Proving the ground-state spin of a dimer of σ-, π- and δ-bonded ions with 12 electrons as the crystal field varies

The cluster has eight orbitals and 12 electrons, with model parameters in eV:
- ion A: orbitals σ, π, π′ and δ at ε = 0; U = 5, J = 0.8
- ion B: orbitals σ, π, π′ and δ at ε = −0.5; U = 5, J = 0.8
Each atom has Σ εᵢnᵢ + U Σ nᵢ↑nᵢ↓, plus Kanamori's (U − 5J/2)nᵢnⱼ − 2J Sᵢ·Sⱼ + J(c†ᵢ↑c†ᵢ↓cⱼ↓cⱼ↑ + h.c.) for each pair of its orbitals. The hopping −t Σσ (c†ᵢσ cⱼσ + h.c.) has t = 2.8 for A(σ)–B(σ); t = 1.4 for A(π)–B(π) and A(π′)–B(π′); t = 0.35 for A(δ)–B(δ).

Let H(λ) be this Hamiltonian with λ eV added to the levels of A(π) and B(π). E(S) is the finite model's lowest energy with 12 electrons and total spin S. Which spin is lowest at each point of 0 ≤ λ ≤ 6?

Lower bounds are rounded down (after a tiny safety margin that can shift even round values), intervals where the spin is proved are rounded inwards, and those that contain a crossing outwards. Percentages come from the printed intervals.

Values on a grid prove nothing in between, but each E is a minimum of functions linear in λ, and so is concave. It therefore lies above the chord through any two lower bounds, between their points, and below the straight line ⟨H(λ)⟩ of any one trial state, whose slope is that state's occupation of the raised orbitals. The lower bounds below come from verified Cholesky factorizations (the numbers of multiplets are 336 for S = 0 and 378 for S = 1; 0.9 s in all), and the lines from the lowest state at each point, rounded upwards.

λ | E(0) ≥ | line above E(0) | E(1) ≥ | line above E(1) | other spins ≥
0 | 89.5818 | 89.5819 + 2.998λ | 89.1353 | 89.1354 + 2.9972λ | 89.8772
0.55 | 90.7941 | 89.6772 + 2.031λ | 90.7834 | 89.1357 + 2.9962λ | 91.5272
0.8 | 91.2999 | 89.686 + 2.0175λ | 91.5324 | 89.1361 + 2.9956λ | 92.2772
2 | 93.7094 | 89.7046 + 2.0025λ | 94.2490 | 90.2368 + 2.0062λ | 95.0860
3.8 | 97.2903 | 89.8862 + 1.9485λ | 97.3879 | 93.4615 + 1.0334λ | 98.6860
4 | 97.6756 | 90.0861 + 1.8975λ | 97.5943 | 93.4714 + 1.0308λ | 99.0860
4.5 | 98.4501 | 94.8151 + 0.8079λ | 98.1083 | 93.4935 + 1.0256λ | 100.0860
4.95 | 98.6075 | 97.8536 + 0.1524λ | 98.5690 | 93.5106 + 1.022λ | 100.9860
6 | 98.6969 | 98.3628 + 0.0557λ | 99.6386 | 93.5429 + 1.016λ | 103.0860

The lines above E(0) from λ = 2 and 3.8 meet at λ ≈ 3.36296, at a height of 96.4389. The nearest rival chord, under E(1), is at 96.6258 there and clears both ends too, so S = 0 on that whole interval. Between λ = 4 and 3.8, the chord under E(0) minus the line 93.4714 + 1.0308λ above E(1) goes from 0.0810 to −0.09814, which gives S = 1 from 4 down to 3.9096. Between λ = 3.8 and 4, the chord under E(1) minus the line 89.8862 + 1.9485λ above E(0) goes from 0.0974 to −0.0859, which gives S = 0 from 3.8 up to 3.9062. The points were chosen one at a time, each near the middle of a long stretch that was still open. Using every interval's chords and the lines from its two ends, they decide this much:

point added | proved | share of the range left open
0 and 6 | S = 1 on (0, 0.3); S = 0 on (5.45, 6) | 86%
4 | S = 1 on (0, 0.45) and (3.92, 4.15); S = 0 on (5.03, 6) | 73%
2 | S = 1 on (0, 0.47) and (3.92, 4.15); S = 0 on (1.03, 3.63) and (5.03, 6) | 29%
4.5 | S = 1 on (0, 0.47) and (3.92, 4.89); S = 0 on (1.03, 3.63) and (5.03, 6) | 17%
0.8 | S = 1 on (0, 0.52) and (3.92, 4.89); S = 0 on (0.57, 3.63) and (5.03, 6) | 8.0%
3.8 | S = 1 on (0, 0.52) and (3.91, 4.89); S = 0 on (0.57, 3.9) and (5.03, 6) | 3.3%
4.95 | S = 1 on (0, 0.525) and (3.91, 4.99); S = 0 on (0.563, 3.906) and (4.995, 6) | 0.78%
0.55 | S = 1 on (0, 0.5607) and (3.9096, 4.9905); S = 0 on (0.5613, 3.9062) and (4.995, 6) | 0.14%

The triplet and the singlet cross somewhere in 0.5607 ≤ λ ≤ 0.5613. At λ = 0.55 their lines' slopes are 2.9962 and 2.031, so raising λ favours the singlet. The singlet and the triplet cross somewhere in 3.9062 ≤ λ ≤ 3.9096. At λ = 4 their lines' slopes are 1.8975 and 1.0308, so raising λ favours the triplet. The triplet and the singlet cross somewhere in 4.9905 ≤ λ ≤ 4.9950. At λ = 4.95 their lines' slopes are 1.022 and 0.1524, so raising λ favours the singlet.